Delsarte–Yudin and Cohn–Woo three-point bounds for 8 axes on ℝP² with the exponential repulsion exp(−5r)

N = 8 undirected axes in ℝ³ act as classical particles. Two at an angle θ have the distance r = sin θ. The energy E sums exp(−5r) over all 28 pairs, and E₀ is its minimum.

Bounds are rounded outwards (lower ones down, upper ones up). The percentages that pairs and triples leave or close come from the printed bounds, and shares of the slack are rounded so that they add up.

Write exp(−5r) as f(t), with t = cos²θ. The zonal polynomials of ℝP² are P₁ = (3t − 1)/2, P₂ = (35t² − 30t + 3)/8, P₃ = (231t³ − 315t² + 105t − 5)/16, P₄ = (6435t⁴ − 12012t³ + 6930t² − 1260t + 35)/128, … By the addition theorem, each structure factor S_k = 1 + (1/4) Σ_pairs P_k(t) is a sum of squares. For h = Σ c_k P_k,
E = 32 c₀ − 4 h(1) + Σ_pairs (f − h) + 4 Σ_(k≥1) c_k S_k,
so E₀ ≥ 32 c₀ − 4 h(1) if h ≤ f and c₁, c₂, … ≥ 0.

Where should h touch f? The uniform moments are ⟨t^j⟩ = 1/3, 1/5, 1/7, … If S₁ to S_m vanished, a particle's 7 partners would have Σ t^j = 8⟨t^j⟩ − 1 = 5/3, 3/5, 1/7, … up to j = m. Rule m, the Gauss or Radau quadrature for these sums, puts w partners at each root t of a polynomial. As f's derivatives are nonnegative, its Hermite interpolant there is an h ≤ f. Each has c_k ≥ 0, and proves E₀ ≥ 4 Σ w f. The last column is the rule's own 1 + Σ w P_(m+1)(t), which no real configuration can make negative. All entries are calculated from the unrounded t and w.
m | polynomial | t (w) | f(t) | lower bound | S_(m+1)
1 | 21t − 5 | 5/21 (7) | 0.01272 | 0.3562 | −0.89
2 | t(25t − 9) | 0 (2.37), 9/25 (4.63) | 0.006738, 0.01832 | 0.4030 | 1.1
At m = 3, 35t² − 3 has a root outside (0, 1). Rule 2 has S₄ = 2.6, S₅ = −0.71, S₆ = 1.3, S₇ = 1.6, S₈ = 1.1. Imposing S_k ≥ 0 up to k = 14 gives 0.4052.

For an explicit h of degree 2, round the nodes to 0, 0.4, 0.4 (doubled where h is tangent). Calculated unrounded and shown to 5 decimals, f's divided differences are
order 0: 0.00674, 0.0208, 0.0208
order 1: 0.03515, 0.06712
order 2: 0.07993
h = 0.00674 + 0.03515t + 0.07993t(t − 0.4)
= 0.00674 + 0.00317t + 0.07993t²
= 0.02378 + 0.04779 P₁ + 0.01827 P₂.
Here f − h = t(t − 0.4)² f⁽³⁾(ξ)/6 ≥ 0, h(1) = 0.08984 and E₀ ≥ 0.401.

Could real particles follow rule 2? Call its shells A, B. The polynomials ℓ_a = Σ ℓ_ak P_k that are 1 on shell a and 0 on the others are 0.0741 − 1.8519 P₁, 0.9259 + 1.8519 P₁. Sums of their products would be uniform averages, so a pair in shell c, at t, would carry 8 Σ ℓ_ak ℓ_bk P_k(t)/n_k − ℓ_a(1)δ_bc − ℓ_b(1)δ_ac triangles with the other sides a and b, where n_k = 1, 5 counts harmonics. The table uses the unrounded t and ℓ.
ab on c | Gram determinant (best signs) | count
AA on A | 1 | 0.856
AB on A | 0.64 | 0.514
BB on A | 0.28 | 4.115
AA on B | 0.64 | 0.263
AB on B | 0.28 | 2.107
BB on B | 0.352 | 1.523
The counts aren't all integers.

For three distinct particles x, y, z let u = x·y, v = x·z, p = y·z − uv and q = (1 − u²)(1 − v²). The zonal polynomials of the azimuths about x become Q₀ = 1, Q₁ = p, Q₂ = 2p² − q, Q₃ = 4p³ − 3pq, Q₄ = 8p⁴ − 8p²q + q², Q₅ = 16p⁵ − 20p³q + 5pq², … Averaged over triples, for i, j of the parity of k, M_k[i, j] = 6⟨u^i v^j Q_k⟩ + ⟨u^(i+j) (1 − u²)^k⟩ is positive semidefinite, by the same addition theorem, and the Gram determinant requires q ≥ p². A semidefinite program adds this up to total degree D, and interval arithmetic verifies its bound.
D | moments | nearest shells t (w) with w > 0.06, uncertified | lower bound | seconds
8 | 14 | 0 (0.2), 0.02 (2.4), 0.37 (4.3) | no gain | 0.4
12 | 33 | 0.005 (1.6), 0.09 (1.5), 0.37 (3.4), 0.46 (0.6) | 0.40898 | 0.3
16 | 63 | 0 (1), 0.06 (1.9), 0.24 (0.8), 0.4 (3.3), 0.51 (0.1) | 0.41107 | 0.95
20 | 107 | 0.0002 (1.1), 0.06 (1.3), 0.12 (0.8), 0.36 (2.1), 0.43 (1.7) | 0.41129 | 5.0
24 | 168 | …, 0.04 (1.3), 0.11 (0.8), 0.33 (1.5), 0.41 (2.2), 0.48 (0.2) | 0.41137 | 39

The best of 1000 numerical descents has, numerically, the point group D2h and 3 kinds of site (4 + 2 + 2). Its pairs lie at t = 0.004 (×4), 0.047 (×2), 0.063 (×4), 0.181 (×4), 0.278 (×2), 0.334 (×1), 0.375 (×4), 0.437 (×4), 0.477 (×2), 0.504 (×1), where f = 0.006813, 0.007597, 0.007908, 0.01082, 0.01428, 0.01688, 0.01922, 0.02344, 0.02689, 0.02961 (at the unrounded t). Its verified energy gives 0.41137 ≤ E₀ ≤ 0.41684. Pairs alone leave 2.8% of the upper bound. Triples close 0% of that at D = 8, 32.5% at D = 12, 50.4% at D = 16, 52.3% at D = 20 and 53.0% at D = 24, leaving 1.3%.

At D = 12 the gain over pairs (uncertified) falls to under 1% without M₁, under 1% without M₂, under 1% without M₃, 80% without M₄ and 52% without M₅. It stays above 95% without any one of q ≥ p² and M₀. These tests don't cover the other constraints. At D = 24, S₁ to S₆ are 0.0025, 0.024, 1.2, 1.9, 0.49, 0.41 in the relaxed optimum and 0.0059, 0.042, 1.3, 1.6, 0.72, 0.56 in the trial. On the trial, the certificate's slack comes from M₅ (32%), M₄ (26%), M₃ (18%), M₁ (12%), penalized triangles (8%) and smaller terms (4%). No pair's slack can exceed the gap, so interval bounds on it show that a ground state has every r ≥ 0.31.